Closing an energy window from both sides: 5 electrons in 6 orbitals of MgAs at 3.10 Å

MgAs, with its nuclei 3.10 Å apart along z. We keep 5 electrons in 6 localized ROHF/def2-TZVP orbitals of the doublet, and freeze the other 40. Filled in the mean field: 1 = σ(Mg–As), 2 = px(As). Half filled: 3 = py(As). Empty: 4 = σ*(Mg–As), 5 = px(Mg), 6 = pz(Mg).

H = Σ h_pq E_pq + ½ Σ (pq|rs)(E_pq E_rs − δ_qr E_ps), where E_pq = a_p†a_q + b_p†b_q, and a and b annihilate up and down electrons. Our bounds are for this finite model, defined by these rounded integrals, with h_pq = h_qp, (pq|rs) = (qp|rs) = (rs|pq) and all others zero. All energies are in millihartree.
h11 = −1154, h22 = −1328, h33 = −1339, h44 = −1269, h55 = −847, h66 = −854, h14 = 160, h16 = −129, h25 = 56, h46 = 34
(11|11) = 276, (11|22) = 197, (11|33) = 197, (11|44) = 223, (11|55) = 245, (11|66) = 253, (22|22) = 362, (22|33) = 328, (22|44) = 314, (22|55) = 161, (22|66) = 163, (33|33) = 379, (33|44) = 319, (33|55) = 155, (33|66) = 162, (44|44) = 344, (44|55) = 176, (44|66) = 182, (55|55) = 253, (55|66) = 229, (66|66) = 263
(12|12) = 7, (13|13) = 6, (14|14) = 47, (15|15) = 45, (16|16) = 51, (23|23) = 20, (24|24) = 19, (25|25) = 11, (26|26) = 3, (34|34) = 19, (35|35) = 1, (36|36) = 3, (45|45) = 12, (46|46) = 6, (56|56) = 15
(11|14) = 20, (11|16) = 22, (11|25) = 10, (11|46) = 3, (22|14) = −63, (22|16) = 37, (22|25) = −36, (22|46) = 12, (33|14) = −66, (33|16) = 37, (33|25) = −31, (33|46) = 12, (44|14) = −64, (44|16) = 35, (44|25) = −25, (44|46) = 12, (55|14) = 35, (55|16) = 3, (55|25) = 15, (55|46) = −1, (66|14) = 29, (66|16) = −9, (66|25) = 11, (66|46) = −6
(12|15) = 10, (12|24) = −8, (12|26) = 3, (12|45) = 6, (12|56) = 3, (13|34) = −8, (13|36) = 2, (14|16) = −13, (14|25) = 17, (14|46) = −5, (15|24) = 2, (15|26) = 5, (15|45) = 21, (15|56) = −2, (16|46) = 14, (23|35) = −3, (24|45) = −3, (24|56) = −2, (25|46) = −1, (26|45) = 2, (26|56) = 3, (45|56) = −1

We want a narrow window on the energy E of the lowest doublet. Is the lower bound or the trial state more at fault? The variational 2-RDM (two-electron reduced density matrix) lower bound, or bootstrap, is a semidefinite program. Its unknowns are the one- and two-body moments (expectation values), and it minimizes ⟨H⟩ under conditions that the true state meets. The moments that it finds, the minimizer, need not be those of any state. They can be taken real, and averaged over spin rotations and the changes of orbitals' signs that leave H unchanged. For an open shell, averaging over rotations makes the program smaller but the bound weaker. We start with the sum rules ⟨N⟩ = 5, ⟨E_pq N⟩ = 5⟨E_pq⟩ and ⟨S²⟩ = ¾, and with ⟨O†O⟩ ≥ 0 for every O that removes two electrons (the P condition), adds two (Q) or moves one (G). At each step we try further conditions, going on to larger ones, up to a limit, if none gains much. We shortlist them by their results, and from that list keep the cheapest that gains at least nine tenths as much as the best. We then try some larger trial states, and take the smallest that would gain more than that condition did. As if full CI were out of reach, we allow at most 178 coefficients.

For orbital 1, say, n1 = E11, m1 = 2 − n1, q1 = n1 − 1, S1 is its spin, and z1, s1 and d1 project on zero, single and double occupation. A configuration lists the number of electrons in each orbital. The upper bound comes from a cheap configuration-interaction (CI) trial state, here CI in the configurations 211100, 211001, 011102 and 011120, at −3874.706. Its main configurations, with their weights rounded down, are 211100 84.5%, 211001 13.7%, 011120 0.91%, 011102 0.79%. We start from the minimizer's likeliest configuration, and add others, now and later, in order of their gains in perturbation theory. Numbers are computed in floating point unless they are called proved. Proved bounds are rounded outwards. Unproved energies and gains can be off by 1 in their last digit, as we round them so that they add up. Working uses the printed numbers, an expectation value given without working uses the unrounded moments, and a 0 may be a small number rounded.

Step 1. P, Q and G give −3929.897, which leaves a gap of 55.191. We show a few of the moments, rounded, in units of 10⁻⁴. We mostly pick ones that differ a lot from the trial state's, or that a test below depends on.
moment | meaning | trial state | minimizer
m1n4 | holes in σ(Mg–As) times electrons in σ*(Mg–As) | 343 | 4328
m1n6 | holes in σ(Mg–As) times electrons in pz(Mg) | 318 | 2380
S1·S2 | spin correlation of σ(Mg–As) and px(As) | 0 | −1404
S1·S3 | spin correlation of σ(Mg–As) and py(As) | 0 | −1356
S2·S4 | spin correlation of px(As) and σ*(Mg–As) | −4312 | −389
S3·S4 | spin correlation of py(As) and σ*(Mg–As) | −4312 | −555
E41 | an electron from σ(Mg–As) to σ*(Mg–As) | 0 | −2974
Against the trial state, the minimizer changes the terms of H that move no electrons by +48.08. Among the others, it saves most on moving an electron from σ(Mg–As) to σ*(Mg–As) (−54.59).

Erdahl's T1 condition is ⟨O†O + OO†⟩ ≥ 0 for any sum O of products of three annihilators. The three-body terms cancel. T2 is like T1, but for products of a creator followed by two annihilators. The negative eigenvalues of the whole T1 matrix, over spin orbitals, add up to −7230 in those units, with most weight on products of the orbitals 146 (21%), 145 (12%), 224 (6%) and 234 (5%). Those of T2 add up to −24675, led by 1†13 (5%), 1†12 (5%), 1†14 (5%) and 6†36 (3%).

To find the numbered tests, we scan thousands of simple inequalities at the minimizer, and pick a few that it breaks, favouring short ones with a large estimated gain.

(1) An odd number of electrons in σ(Mg–As), σ*(Mg–As) and pz(Mg) leaves a net spin. With Y = m1 − n4 − n6 + 1 and T = S1 + S4 + S6, Y + 2Tz is odd, so its square is at least 1, and averaging over rotations gives 3Y² + 4T² ≥ 3.
⟨Y²⟩ = ⟨1 + 3 m1 − n4 − n6 + 2 z1 + 2 d4 + 2 d6 − 2 m1n4 − 2 m1n6 + 2 n4n6⟩ = 10000 + 3(3054) − 7317 − 3868 + 2(496) + 2(1127) + 2(303) − 2(4328) − 2(2380) + 2(1849) = 2111
⟨T²⟩ = ⟨¾ s1 + ¾ s4 + ¾ s6 + 2 S1·S4 + 2 S1·S6 + 2 S4·S6⟩ = ¾(2061) + ¾(5064) + ¾(3262) + 2(−883) + 2(374) + 2(−1212) ≈ 4348
⟨3Y² + 4T² − 3⟩ = 3(2111) + 4(4348) − 30000 = −6275, which is impossible. The trial state gives 1102.

(2) The spin of σ(Mg–As) can't pair fully with px(As), py(As) and σ*(Mg–As) at once. They have spin j ≤ 3/2, and its product with a spin ½ is at least −(j + 1)/2. So S1·(S2 + S3 + S4) ≥ −(5/4) s1.
⟨(5/4) s1 + S1·S2 + S1·S3 + S1·S4⟩ = (5/4)(2061) + (−1404) + (−1356) + (−883) ≈ −1067, which is impossible. The trial state gives 0.

Braces limit O to some orbitals. Three sets in braces give the orbitals for each of O's three factors. Doublet or quartet limits O to that spin. We can ask that a few orbitals have a positive reduced density matrix, with only the electron numbers and spins that the other orbitals can complete. Its higher moments are new unknowns, shared with any other condition on those orbitals.
A condition's cost is its number of Lagrange multipliers: one for an equation or inequality, and r(r + 1)/2 for each spin block with r rows, which makes 2034 for P, Q and G. Its least eigenvalue is that of its matrix at the current minimizer, in the moments' units, with a row for each distinct product of operators. Its gain is the rise in the bound when we add it and solve again. A density matrix has a row for each allowed state. Higher moments are chosen to make the least eigenvalue as large as possible, even where kept conditions share them.
To search for good orbitals for a type of condition, we estimate the gains of many choices, solve with up to three of the most promising, and list the best. Other candidates may just take the orbitals of a numbered test. In all we solve with 11 conditions, and list 6.
condition | cost | least eigenvalue | gain
(2) alone | 1 | – | 2.185
T1 on {1}{4}{6} | 4 | −262 | 1.532
T1 on {1,4,6} | 37 | −262 | 1.730
T2 on {3}†{4,6}{1,4,6} | 42 | −276 | 0.676
quartet T1 on {1,2,4,5,6} | 55 | −271 | 1.887
density matrix of {1,4,6} | 104 | −17 | 3.202
We keep the density matrix of {1,4,6}, and the gap falls to 51.989.

We can also lower the upper bound. The trial state has 8 coefficients, one for each spin-adapted configuration, and we try some with more.
trial state | coefficients | fall in energy
the same CI with 111101, 111002, 111020 and 011021 added | 19 | 27.385
the same CI with 111101, 111002, 111020, 011021, 101210, 201011, 201110 and 111200 added | 27 | 38.019
CISD (up to two electrons moved from 211100) | 132 | 38.257
multireference CISD (up to two electrons moved from 211100 or 211001) | 159 | 38.832
We move to the same CI with 111101, 111002, 111020 and 011021 added, at −3902.091, and the gap falls to 24.604.

Step 2.
moment | meaning | trial state | minimizer
S2·S4 | spin correlation of px(As) and σ*(Mg–As) | −3041 | −973
S2·S5 | spin correlation of px(As) and px(Mg) | 0 | −484
S3·S4 | spin correlation of py(As) and σ*(Mg–As) | −2728 | −517
S3·S5 | spin correlation of py(As) and px(Mg) | 0 | −501
E41 | an electron from σ(Mg–As) to σ*(Mg–As) | −2203 | −3060

The negative eigenvalues of T1 add up to −4669, led by 145 (13%), 125 (12%), 115 (6%) and 336 (5%). Those of T2 add up to −18529, led by 1†13 (7%), 1†14 (7%), 1†12 (6%) and 5†25 (5%).

(3) While px(Mg) holds one electron, the other orbitals have spin 0 or 1, to make ½ in all. Then S5·S = ½(S² + S5² − (S − S5)²) is ¾ or −¼. So S5·S ≥ −¼ s5.
⟨S5·S⟩ = ⟨¾ s5 + S1·S5 + S2·S5 + S3·S5 + S4·S5 + S5·S6⟩ = ¾(471) + 60 + (−484) + (−501) + (−261) + (−10) ≈ −843
⟨¼ s5 + S5·S⟩ = ¼(471) + (−843) ≈ −725, which is impossible. The trial state gives 0.

(4) W = 3 S2·S5 + 2 S3·S5 vanishes unless px(Mg) has an unpaired electron. If only orbital 2 has one too, W ≥ −9/4, and if only 3 has, W ≥ −3/2. If both have, W is 5/4 in the quartet and −5/4 ± ½√7 in the doublets. So, rounding down, W ≥ −(21/8) s5.
⟨(21/8) s5 + 3 S2·S5 + 2 S3·S5⟩ = (21/8)(471) + 3(−484) + 2(−501) ≈ −1218, which is impossible. The trial state gives 0.

We solve with 16 conditions, and list 8.
condition | cost | least eigenvalue | gain
(2) alone | 1 | – | 1.567
(3) alone | 1 | – | 0.974
(3) for every choice of orbitals | 6 | – | 4.995
T1 on {3,4,6} | 37 | −122 | 0.090
quartet T1 on {1,2,4,5,6} | 55 | −148 | 0.960
(4) for every choice of orbitals | 120 | – | 1.786
doublet T2 on {3}†{1,2,4,6}{1,4,5,6} | 276 | −188 | 0.401
doublet T1 on {2}{1,3,4,6}{2,3,4,5} | 300 | −175 | 0.412
We keep (3) for every choice of orbitals, and the gap falls to 19.609.

trial state | coefficients | fall in energy
CI with a fixed number of electrons in each group of orbitals (2 in {1,4}, 2 in {2,6}, 1 in {3,5}) | 34 | −29.363
CI with at most one singly occupied orbital | 60 | −16.809
CISD (up to two electrons moved from 211100) | 132 | 10.872
multireference CISD (up to two electrons moved from 211100 or 211001) | 159 | 11.447
We move to CISD (up to two electrons moved from 211100), at −3912.963, and the gap falls to 8.737.

Step 3.
moment | meaning | trial state | minimizer
d5 | px(Mg) doubly occupied | 50 | 200
q2 | excess electrons in px(As) | −22 | 1801
s2 | px(As) singly occupied | 9970 | 7909
E43² | a pair from py(As) to σ*(Mg–As) | 0 | −307
E41E52 | electrons from σ(Mg–As) to σ*(Mg–As) and from px(As) to px(Mg) | −112 | −1837
Against the trial state, the minimizer changes the terms of H that move no electrons by −13.33. Among the others, it saves most on moving two electrons from σ(Mg–As) and px(As) to σ*(Mg–As) and px(Mg) (−5.97), then a pair from σ(Mg–As) to px(Mg) (−5.39), then a pair from σ(Mg–As) to σ*(Mg–As) (−4.79).

The negative eigenvalues of T1 add up to −4230, led by 233 (7%), 125 (6%), 236 (6%) and 234 (6%). Those of T2 add up to −13236, led by 1†13 (5%), 5†25 (4%), 4†15 (3%) and 1†14 (3%).

(5) An orbital that is empty or doubly occupied acts as a spin ½ (Anderson's pseudospin), which adding a pair flips. W = ¼[(n3 − 1)(n4 − 1) − (E34² + E43²)] is a product of the pseudospins of py(As) and σ*(Mg–As). It is ¼ or −¾ if neither is singly occupied, and otherwise 0. So W ≤ ¼(1 − s3).
⟨¼(1 − s3) − W⟩ = ⟨¼ + ¼ q3 − ¼ s3 − ¼ q3n4 + ½ E43²⟩ = 2500 + ¼(−106) − ¼(9781) − ¼(80) + ½(−307) ≈ −145, which is impossible. The trial state gives 0.

(6) The spin of px(Mg) can't pair fully with px(As) and py(As) at once. They have spin j ≤ 1. So S5·(S2 + S3) ≥ −s5.
⟨s5 + S2·S5 + S3·S5⟩ = 325 + (−269) + (−149) = −93, which is impossible. The trial state gives 32.

We solve with 26 conditions, and list 9. From a long list like this one we also drop some at random, but never the best of all.
condition | cost | least eigenvalue | gain
(5) alone | 1 | – | 0.110
(5) for every choice of orbitals | 30 | – | 0.114
(6) for every choice of orbitals | 60 | – | 0.137
(4) for every choice of orbitals | 120 | – | 0.154
doublet T1 on {1,4,5}{4,5,6}{1,2,4,6} | 595 | −212 | 1.590
T1 on {1,2,3}{2,3,4,6}{2,3,4,6} | 650 | −181 | 0.825
T1 on {1,2,4,5,6} | 875 | −243 | 2.009
T2 on {1,2,3,4,6}†{3}{1,2,3,4,6} | 1245 | −348 | 0.832
T1 on {1,2,3,4}{1,2,3,4}{2,3,4,5,6} | 1514 | −248 | 1.800
We keep T1 on {1,2,4,5,6}, and the gap falls to 6.728.

trial state | coefficients | fall in energy
the same CI with 011021, 001211 and 101012 added | 138 | 0.703
the same CI with 011021, 001211, 101012, 021011 and 001112 added | 142 | 0.757
multireference CISD (up to two electrons moved from 211100 or 211001) | 159 | 0.575
The condition gained more, so the trial state stays.

Step 4.
moment | meaning | trial state | minimizer
q2 | excess electrons in px(As) | −22 | 1341
s2 | px(As) singly occupied | 9970 | 8311
q2q3 | excess electrons in px(As) times excess electrons in py(As) | 0 | −420
S2·S5 | spin correlation of px(As) and px(Mg) | 0 | −289
E41E52 | electrons from σ(Mg–As) to σ*(Mg–As) and from px(As) to px(Mg) | −112 | −1784

The negative eigenvalues of T1 add up to −1654, led by 233 (14%), 234 (8%), 134 (7%) and 136 (7%). Those of T2 add up to −6554, led by 1†13 (6%), 5†25 (6%), 5†45 (4%) and 1†14 (3%).

(7) An odd number of electrons in px(As) leaves a net spin. With Y = q2 + 2 q3 and T = S2 + 2 S5, Y + 2Tz is odd, so 3Y² + 4T² ≥ 3.
⟨Y²⟩ = ⟨5 − s2 − 4 s3 + 4 q2q3⟩ = 50000 − 8311 − 4(9668) + 4(−420) = 1337
⟨T²⟩ = ⟨¾ s2 + 3 s5 + 4 S2·S5⟩ = ¾(8311) + 3(329) + 4(−289) ≈ 6064
⟨3Y² + 4T² − 3⟩ = 3(1337) + 4(6064) − 30000 = −1733, which is impossible. The trial state gives 365. Mixing in 1733/2098 ≈ 83% of the trial state would repair it, so alone it can close at most that much of the gap.

T2′ extends T2 by letting each of its two squares add its own single annihilators, on any of the same orbitals, to O.
We solve with 16 conditions, and list 9.
condition | cost | least eigenvalue | gain
(7) alone | 1 | – | 0.032
quartet T1 | 210 | −10 | 0.001
T2 on {3}†{1,2,4,6}{1,2,4,5,6} | 355 | −145 | 0.267
T1 on {1,2,3,4,6} | 875 | −157 | 0.683
T1 on {1,2,3,4}{1,2,3,4}{2,3,4,5,6} | 1514 | −159 | 0.941
T1 on {2,3,5}{2,3,4,6}{1,2,3,4,6} | 1675 | −182 | 0.965
all of T1 | 2695 | −185 | 1.248
T2′ on {1,3,4,6} | 2928 | −262 | 0.663
quartet T2 | 4095 | −133 | 1.280
We keep all of T1, and the gap falls to 5.480.

trial state | coefficients | fall in energy
the same CI with 011021, 001211 and 101012 added | 138 | 0.703
the same CI with 011021, 001211, 101012, 021011 and 001112 added | 142 | 0.757
multireference CISD (up to two electrons moved from 211100 or 211001) | 159 | 0.575
The condition gained more, so the trial state stays.

Step 5.
moment | meaning | trial state | minimizer
q2 | excess electrons in px(As) | −22 | 959
s2 | px(As) singly occupied | 9970 | 8743
S2·S4 | spin correlation of px(As) and σ*(Mg–As) | −2038 | −1411
E51² | a pair from σ(Mg–As) to px(Mg) | −852 | −1609
E41E52 | electrons from σ(Mg–As) to σ*(Mg–As) and from px(As) to px(Mg) | −112 | −1531
Against the trial state, the minimizer changes the terms of H that move no electrons by −8.88. Among the others, it saves most on moving two electrons from σ(Mg–As) and px(As) to σ*(Mg–As) and px(Mg) (−4.84), then a pair from σ(Mg–As) to px(Mg) (−3.41), then a pair from σ(Mg–As) to σ*(Mg–As) (−1.98).

The whole T1 matrix has hardly any negative part. The negative eigenvalues of T2 add up to −3129, led by 5†25 (7%), 5†45 (7%), 4†15 (5%) and 1†13 (5%).

condition | cost | least eigenvalue | gain
quartet T1 | 210 | 3.5 | 0.000
quartet T2 | 4095 | −114 | 0.758
T2 on {1,2,4,5,6}†{1,4,6}{1,2,4,5,6} | 6600 | −77 | 0.571
We keep quartet T2, and the gap falls to 4.722.

trial state | coefficients | fall in energy
the same CI with 011021, 001211 and 101012 added | 138 | 0.703
the same CI with 011021, 001211, 101012, 021011 and 001112 added | 142 | 0.757
multireference CISD (up to two electrons moved from 211100 or 211001) | 159 | 0.575
The condition gained more, so the trial state stays.

Step 6.
moment | meaning | trial state | minimizer
q2 | excess electrons in px(As) | −22 | 710
s2 | px(As) singly occupied | 9970 | 9080
S2·S4 | spin correlation of px(As) and σ*(Mg–As) | −2038 | −1578
E51² | a pair from σ(Mg–As) to px(Mg) | −852 | −1545
E41E52 | electrons from σ(Mg–As) to σ*(Mg–As) and from px(As) to px(Mg) | −112 | −1315

The whole T1 matrix has hardly any negative part. The negative eigenvalues of T2 add up to −941, led by 5†35 (8%), 5†45 (7%), 5†25 (6%) and 5†16 (4%).

We solve with 7 conditions, and list 5.
condition | cost | least eigenvalue | gain
quartet T1 | 210 | 26 | 0.000
density matrix of {1,2,4,5} | 846 | −2.1 | 0.802
T2 on {2,5}†{1,2,4,5,6}{1,2,4,5,6} | 1485 | −33 | 0.087
T2 on {1,2,4,5,6}†{1,4,6}{1,2,4,5,6} | 6600 | −52 | 0.305
T2′ on {1,2,4,5,6} | 10455 | −146 | 1.696
We keep T2′ on {1,2,4,5,6}, and the gap falls to 3.026.

trial state | coefficients | fall in energy
the same CI with 011021, 001211 and 101012 added | 138 | 0.703
the same CI with 011021, 001211, 101012, 021011 and 001112 added | 142 | 0.757
multireference CISD (up to two electrons moved from 211100 or 211001) | 159 | 0.575
The condition gained more, so the trial state stays.

We stop here, at our limit of six steps.

These six additions cost 18230. Leaving out each addition in turn would lose 0.027, 0.613, 0.000, 0.384, 0.605 and 1.696. So T1 on {1,2,4,5,6} could now be dropped. For comparison, with the last trial state, P, Q and G would leave 11.779 with all of T1 at a cost of 2695, or 1.702 with all of T2′ at a cost of 30201.

For the member of the multiplet with Sz = S, which S₊ annihilates, instead of the average over rotations, P, Q and G alone would cost 5772 and leave an energy gap of 7.521.

For the conditions that we kept, the Lagrange multipliers write H as a constant plus terms with nonnegative expectation values (a sum-of-squares certificate, too long to print). Rounding them and the trial state, checking in exact arithmetic and rounding the result outwards proves −3915.990 ≤ E ≤ −3912.963.
Evaluating the certificate in the trial state shows where the remaining gap is, rounded so as to add up: 0.369 in P, 0.243 in G, 0.055 in the density matrix of {1,4,6}, 0.299 in (3) for every choice of orbitals, 0.411 in all of T1, 0.550 in quartet T2 and 1.099 in T2′ on {1,2,4,5,6}. The other conditions have under 0.001 each. Full CI, which is affordable here, gives −3913.720, so 0.757 of the gap is the trial state's own error.